A two-dimensional donor at the focus of a hard ellipse

Let r₁ and r₂ be the distances from z = −0.25 and z = 0.25 on the axis. An electron is kept to r₁ + r₂ < 1.5, with ψ = 0 on the boundary and H = −½∇² − 1/r₂, in effective atomic units. Enclose E, the lowest level that is even in y, in the continuum (y, z) plane.

Bounds are rounded outwards (lower ones down, upper ones up), as are the least and greatest ratios before they are added. Gaps come from the printed numbers.

Removing the wall gives E ≥ −2. The disc of radius 0.5 about the nucleus fits inside, so a local-energy bound in it gives E ≤ 3.908. The disc of radius 1 contains the cavity, so a local-energy bound in it gives E ≥ −1.350.

With ξ, η = (r₁ ± r₂)/0.5 and ψ = f(ξ)g(η), 2r₁r₂(H − ε)ψ/ψ = α(ξ) + β(η), where
  αf = (1 − ξ²)f″ − ξf′ − (0.125εξ² + ½ξ)f,
  βg = (η² − 1)g″ + ηg′ + (0.125εη² − ½η)g.
For positive f and g that vanish at the wall, min α + min β ≥ 0 proves E ≥ ε, and max α + max β ≤ 0 proves E ≤ ε, since (H − ε)ψ/ψ then has one sign (Barta). Put ξ = 1 + 2t in f and η = 1 − 2t in g, with derivatives in t from now on. When a quotient's numerator and denominator are expanded in t^j(1 − t)^(n − j), it is a weighted mean of the ratios of their coefficients.

At ε = 0.47:
  αf = −(t + t²)f″ − (0.5 + t)f′ − (0.55875 + 1.235t + 0.235t²)f, and a finite α needs f″(1) = −(3/4)f′(1),
  f = (1 − t)(256 − 74t + t² + t³) = 256 − 330t + 75t² − t⁴,
  α = (21.96 − 4.8125t + 0.67125t² − 0.40375t³ − 1.47t⁴ − 0.235t⁵)/(256 − 74t + t² + t³),
  with ratios 21.96/256 ≈ 0.08578, 104.9875/1206 ≈ 0.08705, 201.02125/2265 ≈ 0.08875, 192.335/2120 ≈ 0.09072, 90.28625/989 ≈ 0.09129, 15.71/184 ≈ 0.08538.
  βg = −(t − t²)g″ − (0.5 − t)g′ − (0.44125 − 0.765t − 0.235t²)g,
  g = 244 − 175t + 25t² + t³,
  β = (−20.165 + 13.87875t + 4.93375t² − 13.44125t³ + 6.64t⁴ + 0.235t⁵)/(244 − 175t + 25t² + t³),
  with ratios −20.165/244 ≈ −0.08264, −86.94625/1045 ≈ −0.08320, −141.20125/1765 ≈ −0.08000, −117.0175/1466 ≈ −0.07982, −50.75125/597 ≈ −0.08501, −7.91875/95 ≈ −0.08336.
Since 0.0853 − 0.0851 > 0, E ≥ 0.47.

At ε = 0.53:
  αf = −(t + t²)f″ − (0.5 + t)f′ − (0.56625 + 1.265t + 0.265t²)f,
  f = (1 − t)(233 − 66t + t³) = 233 − 299t + 66t² + t³ − t⁴,
  α = (17.56375 − 6.8725t + 0.745t² + 0.92375t³ − 1.265t⁴ − 0.265t⁵)/(233 − 66t + t³),
  with ratios 17.56375/233 ≈ 0.07538, 80.94625/1099 ≈ 0.07365, 148.8925/2066 ≈ 0.07207, 137.56125/1935 ≈ 0.07109, 63.14625/903 ≈ 0.06993, 10.83/168 ≈ 0.06446.
  βg = −(t − t²)g″ − (0.5 − t)g′ − (0.43375 − 0.735t − 0.265t²)g,
  g = 159 − 113t + 15t² + t³,
  β = (−12.46625 + 7.87875t + 5.07375t² − 10.35375t³ + 4.71t⁴ + 0.265t⁵)/(159 − 113t + 15t² + t³),
  with ratios −12.46625/159 ≈ −0.07840, −54.4525/682 ≈ −0.07984, −88.07375/1153 ≈ −0.07639, −72.5225/958 ≈ −0.07570, −31.5925/390 ≈ −0.08101, −4.8925/62 ≈ −0.07891.
Since 0.0754 − 0.0757 < 0, E ≤ 0.53.

Polynomials fitted to flatten α and β do better, and are checked exactly. Numerical solutions guide the fits and each ε. The ranges are taken at ε ≈ E, and gaps are relative to the rise 2.50 above the free level.
degree | range of α | range of β | lower | upper | relative gap | seconds
2 | 0.24 | 0.0046 | 0.3 | 2.3 | 0.80 | 0.1
3 | 0.026 | 7.7e-4 | 0.39 | 0.74 | 0.14 | 0.2
4 | 6.8e-4 | 5.2e-6 | 0.4980 | 0.5037 | 0.0023 | 0.2
6 | 5.5e-7 | 7.9e-9 | 0.5007025 | 0.5007068 | 1.7e-6 | 0.1
8 | 2.0e-10 | 3.5e-12 | 0.5007046501 | 0.5007046518 | 6.8e-10 | 0.1
α and β approach the separation constants 0.08037 and −0.08037 (uncertified).

Varying the wall's ξ:
wall's ξ | lower | upper
2.4 | 3.3157 | 3.3158
3 | 0.5007 | 0.5008
3.8 | −0.9463 | −0.9462
4.6 | −1.5160 | −1.5159